Seven quantum particles joined as a network of 10 bonds: bounds from springs

Seven distinguishable particles of mass 1 move in the one-dimensional continuum at zero total momentum. They are bonded along 13, 14, 15, 16, 17, 23, 24, 35, 45, 67, and H = Σpᵢ²/2mᵢ + Σ_bonds v(r), with ħ = 1. Bound the ground-state energy E for v = ln r and v = r^(3/2).

Bounds are rounded outwards (lower ones down, upper ones up), and the constants in their formulas in the safe direction. Percentages come from the printed numbers.

If the kinetic energy is at least Σap², with each p conjugate to its bond, then E is at least the sum of the lowest levels e(a) of ap² + v. The naive split divides each particle's 1/2m equally among its bonds. Any springs kr²/2 on the bonds give a split that wastes nothing: if their ground state has ⟨r²⟩ = (1/2)D on a bond, then a = kD²/2 and p = Σₗ⟨rₗ·r⟩pₗ/⟨r²⟩ (optimized Hall–Post). In the tables D, a and e are rounded down in turn, and sums count each bond of a row. For k = 1 the normal modes' z = ω² solve (z − 3)²(z⁴ − 14z³ + 65z² − 112z + 56) = 0, and are 0.839, 2.31, 3, 3, 4.69, 6.16, so Σω = ΣD ≈ 10.55.
bonds | naive a | D | a
13, 14 | 1/10 + 1/6 = 4/15 | 0.982441 | 0.482595
15 | 1/10 + 1/6 = 4/15 | 0.956145 | 0.457106
16, 17 | 1/10 + 1/4 = 7/20 | 1.076022 | 0.578911
23, 24 | 1/4 + 1/6 = 5/12 | 1.130811 | 0.639366
35, 45 | 1/6 + 1/6 = 1/3 | 1.029127 | 0.529551
67 | 1/4 + 1/4 = 1/2 | 1.154700 | 0.666666

For v = ln r, scaling gives e(a) ≥ −0.529838 + (ln a)/2. The best springs obey k ∝ 1/D, solved by iteration (0.06 s) and rounded.
bond | naive e | e at k = 1 | tuned k | D | a | e
13 (×2) | −1.1908 | −0.8942 | 0.96 | 1.02062 | 0.49999 | −0.8765
15 | −1.1908 | −0.9213 | 1 | 0.97688 | 0.47714 | −0.8999
16 (×2) | −1.0548 | −0.8032 | 0.82 | 1.19194 | 0.58249 | −0.8001
23 (×2) | −0.9676 | −0.7535 | 0.77 | 1.26478 | 0.61587 | −0.7722
35 (×2) | −1.0792 | −0.8478 | 0.91 | 1.07680 | 0.52757 | −0.8496
67 | −0.8765 | −0.7326 | 0.74 | 1.31876 | 0.64347 | −0.7503
Summing over bonds gives E ≥ −10.6521 (naive), −8.2513 (k = 1) and −8.2470 (tuned k). Parabolas α + 4.19 kr²/2 that touch v lie above it, so envelope theory gives Σα + (1/2)Σω ≤ −11.4180 + 4.8874 × √4.19, and E ≤ −1.4137. A Gaussian with variances sD has ⟨H⟩ ≤ 1.2219/s + 5 ln s − 5.7202, so E ≤ −7.7653 at s = 0.244. Write it as exp(−ρ²/4s). Any function of this hyperradius ρ sees at most −0.81460∇² + 10 ln ρ − 13.799 in 6 dimensions, the operator that reproduces those terms, so E ≤ −7.8934.
Thus −8.2470 ≤ E ≤ −7.8934. Relative to ⟨T⟩ = 5, the three splits fall short by 55%, 7.2% and 7.1%, and the envelope misses by 130%. Tuning the springs closes 1% of the gap left at k = 1.

For v = r^(3/2), scaling gives e(a) ≥ 1.00118 a^(3/7). The best springs obey k ∝ 1/D^(1/4), solved by iteration (0.06 s) and rounded.
bond | naive e | e at k = 1 | tuned k | D | a | e
13 (×2) | 0.5681 | 0.732663 | 0.99 | 0.989857 | 0.485009 | 0.734232
15 | 0.5681 | 0.715822 | 1 | 0.960455 | 0.461236 | 0.718586
16 (×2) | 0.6384 | 0.792089 | 0.97 | 1.093663 | 0.580107 | 0.792790
23 (×2) | 0.6879 | 0.826536 | 0.96 | 1.151292 | 0.636227 | 0.824794
35 (×2) | 0.6252 | 0.762407 | 0.98 | 1.038596 | 0.528554 | 0.761791
67 | 0.7438 | 0.841480 | 0.95 | 1.180562 | 0.662020 | 0.838962
Summing over bonds gives E ≥ 6.3511 (naive), 7.784692 (k = 1) and 7.784762 (tuned k). Parabolas α + 1.96 kr²/2 that touch v lie above it, so envelope theory gives Σα + (1/2)Σω ≤ 1.2108 + 5.2049 × √1.96, and E ≤ 8.4977. A Gaussian with variances sD has ⟨H⟩ ≤ 1.30122/s + 9.03641 s^(3/4), so E ≤ 7.7961 at s = 0.389. Functions of its hyperradius see at most −0.867480∇² + 2.42962 ρ^(3/2) in 6 dimensions, so E ≤ 7.7923.
Thus 7.784762 ≤ E ≤ 7.7923. Relative to the best upper bound, the three splits fall short by 18%, 0.098% and 0.097%, and the envelope misses by 9.1%. Tuning the springs closes under 1% of the gap left at k = 1.